Moment hierarchy for the spin-1/2 XY model on the honeycomb lattice

Spins 1/2 with Pauli matrices X, Y, Z sit on the infinite honeycomb lattice. Its 2D cell has two sites (A1, A2), and A2(−1,0) is A2 shifted by (−1,0) cells. Each cell's three bonds are equivalent, with J = 1: A1–A2, A1–A2(−1,0), A1–A2(0,−1).
H = Σ J (XᵢXⱼ + YᵢYⱼ) counts each bond once. Bound the ground-state energy per site, e.

Bounds and proved ranges are rounded outwards (lower ends down, upper ends up). Gaps and percentages come from the printed numbers.

Let t be the mean of ⟨XX + YY⟩ over the bonds. Then e = 1.5 t. Averaged over spin rotations about z, a bond has ⟨XX⟩ = ⟨YY⟩ = t/2. Squares give a first bound. Products are symmetrized, so that anticommuting strings cancel, and a string outside H is bounded by ±1.
Call A1 site 0 and A2, A2(−1,0), A2(0,−1) sites 1 to 3, with T₁ = X₀X₁+X₀X₂+X₀X₃+Y₀Y₁+Y₀Y₂+Y₀Y₃. For V = 4.9 + T₁,
  0 ≤ V² = 24.01 + 9.8 T₁ + T₁².
On average T₁ = 3t and T₁² ≤ 24, so 29.4 t ≥ −48.01.
Multiplying by 5/98 gives e ≥ −2.4495.

Any state bounds e from above. These repeat a unit along the given cell vectors, perhaps with commuting or disjoint gates on top, so that interval arithmetic can evaluate them on the infinite lattice.
optimized unit | repeated by | e ≤
two unentangled spins | (1,0) (0,1) | −1.5 + 10⁻⁶
two spins with 3 commuting gates exp(−iθSᶻSᶻ), one a bond, in local axes | (1,0) (0,1) | −1.6723
one 16-site cluster | (3,−2) (1,2) | −1.6555
one 16-site cluster joined by four 4-site gates | (3,−2) (1,2) | −1.6940

The matrix ⟨P†Q⟩ over any list of operators is positive semidefinite in every state. A ground state averaged over symmetries keeps its energy, so entries can be equated under translations and 12 point operations, and many vanish or coincide by spin symmetries and time reversal. Optimizing over the remaining entries, or moments, is a semidefinite program, whose dual certificate is verified in interval arithmetic. The list is centred on A1, with 1 included, and reach is the sum of an operator's sites' distances from the centre, in bonds. For example, with A1, A2, A2(−1,0), A2(0,−1) as sites 0 to 3, the matrix's real part includes
P \ Q | X₀ | X₁ | X₂ | iZ₀Y₂ | iZ₀Y₃
X₀ | 1 | (1/2)t | (1/2)t | (1/2)t | (1/2)t
X₁ | (1/2)t | 1 | ⟨X₁X₂⟩ | 0 | 0
X₂ | (1/2)t | ⟨X₁X₂⟩ | 1 | −⟨Z₀Z₂⟩ | 0
iZ₀Y₂ | (1/2)t | 0 | −⟨Z₀Z₂⟩ | 1 | ⟨X₁X₂⟩
iZ₀Y₃ | (1/2)t | 0 | 0 | ⟨X₁X₂⟩ | 1

rung | operators added (how many) | moments | e ≥ | relative gap to −1.6940 | seconds
1 | X, Y, Z to reach 1 (12); H's own bond strings to reach 1 (6) | 4 | −2.1214 | 25% | <0.1
2 | X, Y, Z to reach 7 (255); H's own bond strings to reach 9 (114) | 170 | −2.1214 | 25% | 0.3
3 | other Pauli strings on bonds to reach 5 (147) | 282 | −1.7751 | 4.8% | 0.8
4 | products of spins two steps apart to reach 4 (243) | 847 | −1.7569 | 3.7% | 2
5 | three-spin products to reach 3 (243) | 1338 | −1.7332 | 2.3% | 4
6 | X, Y, Z to reach 8 (327); other Pauli strings on bonds to reach 9 (399); products of spins two steps apart to reach 8 (810); three-spin products to reach 5 (324) | 3359 | −1.7250 | 1.8% | 36
Three-spin products live on connected triples.

Starting from rung 5's −1.7332, each group of operators is either dropped or extended by one shell, and the extensions' gains were used to choose rung 6:
operators | e ≥ if dropped | next reach (how many) | moments | e ≥ if extended
X, Y, Z | −1.7559 | 8 (327) | 1515 | −1.7323
H's own bond strings | −1.7334 | 11 (162) | 1433 | −1.7332
other Pauli strings on bonds | −1.7481 | 7 (252) | 1518 | −1.7308
products of spins two steps apart | −1.7414 | 6 (486) | 1806 | −1.7300
three-spin products | −1.7569 | 5 (324) | 1645 | −1.7325
Dropping three-spin products costs most, 0.0237 or 60% of that rung's gap. Of the extensions that were run, that of products of spins two steps apart gains most, 0.0032 or 8.2% of that rung's gap.

Rung 6 raises the −2.4495 worked out above to −1.7250, with a separate certificate that isn't printed. So −1.7250 ≤ e ≤ −1.6940, which is 0.1940 to 0.2250 below the unentangled state's −1.5. Quantum Monte Carlo on 968 sites at temperature 1/10 gives an uncertified −1.7052 ± 0.0004, 64% of the way from the lower bound to the upper. Minimizing and maximizing a mean under rung 5 and e ≤ −1.6940 bounds it too.
symmetry-averaged mean | rung 6, uncertified | proved range
XX on A1–A1(1,0) (2 steps) | 0.437 | 0.348 to 0.496
XX on A1–A2(1,−1) (3 steps) | −0.421 | −0.512 to −0.287
XX on A1–A2(1,0) (3 steps) | −0.403 | −0.495 to −0.269
XX on A1–A1(1,1) (4 steps) | 0.401 | 0.234 to 0.512
XX on A1–A1(2,0) (4 steps) | 0.392 | 0.183 to 0.516